Gap of a valence-bond solid of spins 2 and 3

An infinite chain repeats the sites A, B, C, of spins 2, 2, 3. H = Σhᵢ has P(4) on AB, P(3) + P(4) + P(5) on BC and P(3) + P(4) + P(5) on CA, where P(J) projects two neighbours on total spin J. Bound the bulk gap Δ.

All bounds are rounded outwards (lower ones down, upper ones up). The percentage width comes from the printed bounds, as does the percentage after “at least”, which is rounded down.

The ground state Ω has n = 1, 3, 3 spin-½ singlets on AB, BC, CA, which caps J at 3, 2, 2, and is unique by the AKLT argument. With x = Sᵢ·Sᵢ₊₁:
AB: J = 0, 1, 2, 3, 4 has x = −6, −5, −3, 0, 4, so h = (x + 6)(x + 5)(x + 3)x/2520
BC, CA: J = 1, 2, 3, 4, 5 has x = −8, −6, −3, 1, 6, so h = (x + 8)(x + 6)(3x² − 26x + 63)/2520

Upper bounds. The single mode ΣuᵢSᵢᶻΩ is orthogonal to Ω. Sᵢᶻ raises a bond's total spin J by at most 1, so the bond costs K|uᵢ − uᵢ₊₁|², with K the product of the top J's probability, the mean squared matrix element and the first penalty. Correlations are ⟨SᵢᶻSⱼᶻ⟩ = (Sᵢ+1)(Sⱼ+1)/3 times −n/(n+2) for each bond between.
bond | J: probability | squared element | K | −n/(n+2)
AB | 0: 1/10, 1: 27/100, 2: 7/20, 3: 7/25 | 3 → 4: 3/7 | 3/25 | −1/3
BC | 1: 3/5, 2: 2/5 | 2 → 3: 6/5 | 12/25 | −3/5
CA | 1: 3/5, 2: 2/5 | 2 → 3: 6/5 | 12/25 | −3/5
For uᵢ = (−1)ⁱ a cell has energy 108/25 and squared norm 334/11, so Δ ≤ 594/4175. Multiplying uᵢ by 4, 4, 1 on A, B, C changes these to 792/25 and 2524/11, so Δ ≤ 0.139. Optimizing a plane wave that alters Ω's matrix-product tensors on 1, 2, 3 sites (22, 104, 614 parameters, 3 s) gives Δ ≤ 0.139, 0.109, 0.106 at a phase per cell of π. On 2 sites, waves with Sᶻ = 0, 1, 2 give 0.109, 0.109, 0.290.

On three sites the penalized spins of the two bonds overlap by 6j symbols. The lowest sectors of h₁ + h₂ with several states in which both bonds can be penalized:
sites | total spin | bond spins | overlaps | least nonzero level
ABC | 1 | 4 × 3 | [[1/√70]] | 70E² − 140E + 69 = 0, E = (70 − √70)/70
ABC | 2 | 4 × 3,4 | [[√21/14,1/14]] | (E − 1)(98E² − 196E + 87) = 0, E = (14 − √22)/14
ABC | 3 | 4 × 3,4,5 | [[√385/35,√55/35,√5/70]] | (E − 1)²(980E² − 1960E + 627) = 0, E = (70 − √1765)/70
ABC | 4 | 4 × 3,4,5 | [[√231/21,3/7,1/√84]] | (E − 1)²(196E² − 392E + 55) = 0, E = (14 − √141)/14
BCA | 1 | 3 × 3 | [[2/5]] | 3/5
BCA | 2 | 3,4 × 3,4 | [[7/10,√21/14], [√21/14,1/14]] | (35E² − 43E + 6)(35E² − 97E + 60) = 0, E = (43 − √1009)/70
BCA | 3 | 3,4,5 × 3,4,5 | [[19/60,√7/4,√77/42], [√7/4,41/140,√11/70], [√77/42,√11/70,1/210]] | (E − 2)(490E² − 791E + 300)(490E² − 1169E + 678) = 0, E = 0.6091
BCA | 4 | 3,4,5 × 3,4,5 | [[−7/12,√231/28,√11/6], [√231/28,87/140,3√21/70], [√11/6,3√21/70,1/30]] | 13/14
CAB has the same least levels as ABC.
Over all sectors, listed or not, the nonzero levels are at least 0.1518 on ABC and CAB; 0.1605 on BCA. As H² ≥ Σ(hᵢ + hᵢ₊₁)² − Σhᵢ², and h² is at most its largest weight times h, H² ≥ γH holds with γ, set by AB, equal to 0.1518 + 0.1518 − 1, which is not positive.

Lower bounds. Let εₘ be the least nonzero level of m consecutive terms with open ends. Terms more than 1 apart commute, so their products are ≥ 0, and ‖h‖ ≤ 1. Squaring the block and adding its translates, as Knabe did, then gives Δ ≥ (mεₘ − 1)/(m − 1), which no length below makes positive. More flexibly, a semidefinite program makes Σᵢⱼhᵢhⱼ/(m − |i − j|) − γΣhᵢ/m + Y⊗1 − 1⊗Y ≥ 0 on the block, where Y acts on the excited states of m − 1 terms, within each total spin. Over all translates Y cancels and only distant products are missing, so H² ≥ γH and Δ ≥ γ.
m | largest matrix | εₘ ≥ | its total spin and sites | unknowns in Y | γ | seconds
2 | 5 | 0.1518 | 4, ABC | 7 | fails (≈ −0.68) | 0.09
3 | 22 | 0.1387 | 2, ABCA | 126 | fails (≈ −0.018) | 0.3
4 | 97 | 0.1196 | 4, ABCAB | 2688 | 0.0949 | 9
5 | 433 | 0.1248 | 1, ABCABC | – | not run | 2

What mattered at m = 4. Each version of that inequality is limited by a worst block state (uncertified), whose products at distance 0, 1, … add up to about the best γ, in units of its energy. With Y = 0 it has 14, 36, 36, 14% of its energy on successive terms, whereas Y forces equal shares, on average over where the block starts.
version | % of its energy in the leading parts of h | products by distance | γ
Y = 0 | BC(3): 31, CA(3): 31, AB(4): 29, BC(4): 4, the rest: 5 | 1.000, −1.278, 0.174, 0.003 | none
no products beyond distance 1 | AB(4): 30, BC(3): 29, CA(3): 29, BC(4): 6, the rest: 6 | 1.000, −1.206 | none
full | BC(3): 33, CA(3): 33, AB(4): 28, BC(4): 3, the rest: 3 | 1.0000, −1.0592, 0.1491, 0.0050 | 0.0949

So 0.0949 ≤ Δ ≤ 0.106, a width of 10% of the upper bound. The bound from the best explicit u above is too high by at least 31%.